Ground-state bootstrap of an anharmonic well in a magnetic field

A spinless particle of unit mass and charge moves in ℝ³, with ħ = 1, in a uniform field B = 0.5 along z. H = ½(p − A)² + V, with A = ½B(−y, x, 0) and
  V = (x² + y² + z²) + 0.25(x² + y² + z²)² + (x²y² + x²z² + y²z²) − 2x².
Bound the ground energy E₀ on both sides.

Bounds, including those on V and trial energies, are rounded outwards (lower ones down, upper ones up). Widths, growth factors and percentages come from the printed numbers, and keep two significant digits.

Expanded,
  H = 0.5p_x² + 0.5p_y² + 0.5p_z² − 0.25xp_y + 0.25yp_x + 0.25x⁴ + 1.5x²y² + 1.5x²z² + 0.25y⁴ + 1.5y²z² + 0.25z⁴ − 0.96875x² + 1.03125y² + z².
Means are averaged over the symmetries z → −z; (x, y) → (−x, −y); y → −y with complex conjugation. The equations of motion are
  i[H, x] = p_x + 0.25y
  i[H, y] = p_y − 0.25x
  i[H, z] = p_z
  i[H, p_x] = 0.25p_y − x³ − 3xy² − 3xz² + 1.9375x
  i[H, p_y] = −0.25p_x − 3x²y − y³ − 3yz² − 2.0625y
  i[H, p_z] = −3x²z − 3y²z − z³ − 2z
and stationarity gives
  O = xy: ⟨xp_y⟩ + ⟨yp_x⟩ − 0.25⟨x²⟩ + 0.25⟨y²⟩ = 0
  O = xp_x: (16⟨p_x²⟩ + 4⟨xp_y⟩ + 4⟨yp_x⟩ − 16⟨x⁴⟩ − 48⟨x²y²⟩ − 48⟨x²z²⟩ + 31⟨x²⟩)/16 = 0
  O = yp_y: (16⟨p_y²⟩ − 4⟨xp_y⟩ − 4⟨yp_x⟩ − 48⟨x²y²⟩ − 16⟨y⁴⟩ − 48⟨y²z²⟩ − 33⟨y²⟩)/16 = 0
  O = zp_z: ⟨p_z²⟩ − 3⟨x²z²⟩ − 3⟨y²z²⟩ − ⟨z⁴⟩ − 2⟨z²⟩ = 0
No operator lowers the ground energy, so ⟨O†[H, O]⟩ ≥ 0:
  O = x − iy: −⟨xp_y⟩ + ⟨yp_x⟩ + 0.25⟨x²⟩ + 0.25⟨y²⟩ + 1 ≥ 0
  O = p_x + ip_y: (−4⟨p_x²⟩ − 4⟨p_y²⟩ + 16⟨x³p_y⟩ − 48⟨x²yp_x⟩ + 48⟨xy²p_y⟩ + 48⟨xz²p_y⟩ − 16⟨y³p_x⟩ − 48⟨yz²p_x⟩ − 31⟨xp_y⟩ − 33⟨yp_x⟩ + 48⟨x²⟩ + 48⟨y²⟩ + 48⟨z²⟩ + 1)/16 ≥ 0
  O = p_x − ip_y: (4⟨p_x²⟩ + 4⟨p_y²⟩ − 16⟨x³p_y⟩ + 48⟨x²yp_x⟩ − 48⟨xy²p_y⟩ − 48⟨xz²p_y⟩ + 16⟨y³p_x⟩ + 48⟨yz²p_x⟩ + 31⟨xp_y⟩ + 33⟨yp_x⟩ + 48⟨x²⟩ + 48⟨y²⟩ + 48⟨z²⟩ + 1)/16 ≥ 0
  O = p_x − ix: (−32⟨p_x²⟩ + 8⟨xp_y⟩ − 8⟨yp_x⟩ − 32⟨x⁴⟩ − 96⟨x²y²⟩ − 96⟨x²z²⟩ + 110⟨x²⟩ + 48⟨y²⟩ + 48⟨z²⟩ − 15)/32 ≥ 0
  O = p_z − iz: −⟨p_z²⟩ − 3⟨x²z²⟩ − 3⟨y²z²⟩ − ⟨z⁴⟩ + 1.5⟨x²⟩ + 1.5⟨y²⟩ − 0.5⟨z²⟩ + 1.5 ≥ 0
Products of x and p are Weyl-ordered.

The lowest Landau level and V ≥ −1.001, which a sum of squares proves, give E₀ ≥ −0.751. With mixed moments, H equals 1.04 + 1.006x²y² + 1.006x²z² + 1.01y²z² + Σ v†Gv, where the positive pivots of G's Gaussian elimination show that it is a sum of squares:
  v = (z², y², x², 1), G = [0.25, 0.245, 0.247, −0.5195; 0.245, 0.25, 0.247, −0.519375; 0.247, 0.247, 0.25, −0.52387; −0.5195, −0.519375, −0.52387, 1.1527], pivots ≈ 0.25, 0.0099, 0.0035, 0.054
    v†Gv = 0.25x⁴ + 0.494x²y² + 0.494x²z² + 0.25y⁴ + 0.49y²z² + 0.25z⁴ − 1.04774x² − 1.03875y² − 1.039z² + 1.1527
  v = (p_y, ip_x, iy, x), G = [0.5, −0.105, −1.011, −0.125; −0.105, 0.5, 0.125, 0.1747; −1.011, 0.125, 2.07, 0.2256; −0.125, 0.1747, 0.2256, 0.07899], pivots ≈ 0.50, 0.48, 0.0098, 0.0016
    v†Gv = 0.5p_x² + 0.5p_y² − 0.25xp_y + 0.25yp_x + 0.07899x² + 2.07y² − 1.1857
  v = (ip_z, z), G = [0.5, 1.007; 1.007, 2.039], pivots ≈ 0.50, 0.011
    v†Gv = 0.5p_z² + 2.039z² − 1.007
So E₀ ≥ 1.04.

By themselves, squares O†O with O above weight 2 add nothing, since their leading terms can't cancel. They count in the rows that impose both ⟨O†O⟩ ≥ 0 and ⟨O†[H, O]⟩ ≥ 0. The weights are 1 for x, y and z and 2 for each momentum. The table has the least and greatest ⟨H⟩ that the constraints allow, for all O up to a weight, from exactly checked semidefinite duals. The width between them is relative to E₀ − min V ≈ 2.96.

constraints | free moments | lower | upper | width | seconds
squares only | 14 | 1.10 | none | — | 0.03
both, weight 2 | 13 | 1.10 | 2.73 | 0.55 | 0.08
both, weight 3 | 34 | 1.9486 | 2.08 | 0.044 | 0.2
both, weight 4 | 71 | 1.95744 | 1.9603 | 9.7×10⁻⁴ | 1
both, weight 5 | 139 | 1.95755181 | 1.957564 | 4.1×10⁻⁶ | 12
both, weight 6 | 245 | 1.95755225 | 1.95755234 | 3.0×10⁻⁸ | 110

A trial state with 24 oscillator states a mode gives E₀ ≤ 1.95755227. With constraints left out at weight 4, each bound's distance from the opposite end of the best interval, [1.95755225, 1.95755227], grows by the factor in brackets:

restriction | lower | upper
momenta appear in no product | 1.939 (×170) | 2.49 (×190)
no product of two momenta | 1.95688 (×6.0) | 1.9621 (×1.7)
no O above weight 2 mixes variables | 1.48 (×4300) | 2.55 (×220)
⟨O†[H, O]⟩ ≥ 0 only to weight 3, stationarity kept | 1.9486 (×80) | 2.08 (×45)
⟨O†O⟩ only to weight 3 | 1.9528 (×42) | 2.003 (×17)

With ⟨H⟩ at most the trial state's energy, the constraints bound other means, beside uncertified values.

mean of | certified at weight 4 | an optimum with squares only
L = xp_y − yp_x | [0.04408, 0.04463] | 0.25
x² + y² | [0.8297, 0.8321] | 1.85
x² − y² | [0.3800, 0.3828] | 1.36
(x² + y²)² | [1.3267, 1.3303] | 3.86

The trial states (x + iy)ᵐ exp(−(x² + y²)/4v − z²/0.92) have energies
  m = 0: 0.25/v + 748101/920000 + 0.7525v + 3v² ≤ 2.142 at v = 0.31
  m = 1: 0.5/v + 518101/920000 + 1.505v + 9v² ≤ 3.476 at v = 0.28
At B = 0, weight 4 and a trial state put the ground energy in [1.93690, 1.93703], so the diamagnetic shift is in [0.020522, 0.020653]. Keeping the zero-field state adds B²⟨x² + y²⟩/8 ≈ 0.02614, which is 27% above the shift's upper bound. In other fields, at weight 4:

B | E₀ | ⟨xp_y − yp_x⟩
0.25 | [1.9420, 1.9451] | [0.0215, 0.0227]
0.75 | [1.9828, 1.9855] | [0.0655, 0.0683]
1 | [2.0177, 2.0202] | [0.0882, 0.0917]